Pairing of 6 active protons in the orbits above ²⁰⁸Pb: quasi-spin bounds

Above a frozen core, the model keeps six levels (h9/2, f7/2, i13/2, f5/2, p3/2, p1/2) at ε = 0, 0.9, 1.6, 2.8, 3.1, 3.6 MeV, with room for Ω = 5, 4, 7, 3, 2, 1 time-reversed pairs. All 6 protons are paired (seniority 0). With p_j pairs in level j, and S₊ = Σ S_j₊ creating a pair in any state,
H = 1.8 p₂ + 3.2 p₃ + 5.6 p₄ + 6.2 p₅ + 7.2 p₆ − G S₊S₋, G = 0.4 MeV.
Bound the lowest energy E in this sector.

Bounds are rounded outwards (lower ones down, upper ones up), and the terms that go into them to the safe side. Gaps come from the printed numbers, unless stated otherwise.

The levels are quasi-spins 5/2, 2, 7/2, 3/2, 1, 1/2, with S_j₊S_j₋ = p_j(Ω_j − p_j + 1). The Fermi sea p = (3, 0, 0, 0, 0, 0) gives E ≤ 0 − 0.4·(3·3) = −3.6. The total quasi-spin is ≤ 11, so its Casimir gives S₊S₋ ≤ 3·20 = 60 and E ≥ 0 − 0.4·60 = −24. The state φ that attains 60 fills each level to 3/22, and has energy (3/22)·66 − 24 ≤ −15.00.

Cooper pairs as bosons. Since p_j ≥ S_j₊S_j₋/Ω_j, Cauchy–Schwarz shows that each pair has at least the energy z, for any z < 0 with G Σ Ω_j/(2ε_j − z) ≤ 1. At z = −6.335 that sum is 0.4·(5/6.335 + 4/8.135 + 7/9.535 + 3/11.935 + 2/12.535 + 1/13.535) < 1, so E ≥ 3·(−6.335) ≥ −19.01.

Cauchy–Schwarz. With weights w = 0.28, 0.209, 0.309, 0.105, 0.066, 0.031 of sum 1, S₊S₋ ≤ Σ S_j₊S_j₋/w_j, so H ≥ Σ f_j(p_j) with convex f_j:
f₁ = −(0.4/0.28) p(6 − p), increments −7.14, −4.29, −1.43, 1.43, 4.29
f₂ = 1.8 p − (0.4/0.209) p(5 − p), increments −5.86, −2.03, 1.80, 5.63
f₃ = 3.2 p − (0.4/0.309) p(8 − p), increments −5.86, −3.27, −0.68, 1.91, 4.49, 7.08, 9.67
f₄ = 5.6 p − (0.4/0.105) p(4 − p), increments −5.83, 1.79, 9.41
f₅ = 6.2 p − (0.4/0.066) p(3 − p), increments −5.92, 6.20
f₆ = 7.2 p − (0.4/0.031) p(2 − p), increments −5.70
The 3 smallest increments end at −5.86 (next: −5.86) and give p = (1, 0, 1, 0, 1, 0), so E ≥ −7.143 + 0 − 5.862 + 0 − 5.922 + 0 ≥ −18.93.

Two-level pieces. Write H as a sum of five pieces, each with one step of the spectrum and a share of G, so that E is at least the sum of their minima. With q pairs above level k, a piece is tridiagonal in q, for two quasi-spins that Perron–Frobenius makes maximal.
k | piece | quasi-spins | q | lowest ≥
1 | 1.8 q − 0.148 S₊S₋ | 5/2, 17/2 | 0 to 3 | −5.296
2 | 1.4 q − 0.116 S₊S₋ | 9/2, 13/2 | 0 to 3 | −4.999
3 | 2.4 q − 0.12 S₊S₋ | 8, 3 | 0 to 3 | −6.059
4 | 0.6 q − 0.012 S₊S₋ | 19/2, 3/2 | 0 to 3 | −0.642
5 | 1 q − 0.004 S₊S₋ | 21/2, 1/2 | 0 to 1 | −0.229
Piece 1 has diagonal (−1.332, −1.9, −1.876, −1.26) and off-diagonal −0.148·(√153, 16, 15). Shifted by 5.296, its pivots are 3.96, 2.55, 1.22, 0.0013 > 0.
Piece 2 has diagonal (−2.436, −1.964, −1.028, 0.372) and off-diagonal −0.116·(√273, √384, √297). Shifted by 4.999, its pivots are 2.56, 1.60, 0.745, 0.0069 > 0.
Piece 5 has diagonal (−0.228, 0.836) and off-diagonal −0.004·(√57). Shifted by 0.229, its pivots are 0.00100, 0.15 > 0.
Summing all five, E ≥ −17.23.

Barta. No off-diagonal element of H is positive, so E is at least the least local energy Hψ/ψ of any ψ > 0. With the amplitude Π x_j^p_j on each placement of the 3 pairs, Hψ/ψ = Σ 2ε_j p_j − G[3 + (Σ p_j/x_j)(Σ (Ω_j − p_j) x_j)]. For x = 1, 0.779, 0.664, 0.531, 0.505, 0.468, the five lowest of the 49 fillings p and the highest are
(0, 0, 3, 0, 0, 0): 9.6 − 0.4·(3 + 4.5181·13.843) ≥ −16.618
(0, 0, 0, 0, 2, 1): 19.6 − 0.4·(3 + 6.09715·14.357) ≥ −16.615
(0, 0, 0, 1, 2, 0): 18 − 0.4·(3 + 5.8437·14.294) ≥ −16.612
(3, 0, 0, 0, 0, 0): 0 − 0.4·(3 + 3·12.835) ≥ −16.602
(0, 0, 0, 2, 1, 0): 17.4 − 0.4·(3 + 5.7467·14.268) ≥ −16.598
(2, 0, 0, 0, 0, 1): 7.2 − 0.4·(3 + 4.1368·13.367) ≥ −16.119
So E ≥ −16.618.

The projected BCS state (S₁₊ + 0.78 S₂₊ + 0.67 S₃₊ + 0.53 S₄₊ + 0.5 S₅₊ + 0.46 S₆₊)³|0⟩/3! has a squared norm of about 249, the t³ coefficient of (1 + t)⁵ (1 + 0.6084 t)⁴ (1 + 0.4489 t)⁷ (1 + 0.2809 t)³ (1 + 0.25 t)² (1 + 0.2116 t). It has ⟨p⟩ ≈ 1.17, 0.609, 0.809, 0.223, 0.133, 0.0568 and, from unrounded values, Σ 2ε_j⟨p_j⟩ ≤ 6.16994 and ⟨S₊S₋⟩ ≥ 56.57508, so E ≤ 6.16994 − 0.4·56.57508 ≤ −16.4600. Barta's least and greatest local energies Hψ/ψ for a converged ψ > 0 (49 components, 20 ms) give −16.4608 ≤ E ≤ −16.4607, with ⟨p⟩ ≈ 1.17, 0.616, 0.803, 0.222, 0.134, 0.0573. That upper bound is a gain of 12.8607 MeV on the sea, of which this projected state misses 0.0054%.

The column G = 0.4 gives the gap from each lower bound above to −16.4607, as a share of that gain. The other two use their own gains, and retuned, unrounded bounds.
method | G = 0.1 | G = 0.4 | G = 1.6 | time
Casimir | 515% | 59% | 12% | <1 ms
bosons | 99% | 20% | 8.9% | 0.2 s
Cauchy–Schwarz | 9.5% | 19% | 13% | 80 ms
two-level pieces | 66% | 6.0% | 0.36% | 0.2 s
Barta | 26% | 1.2% | 0.053% | 30 ms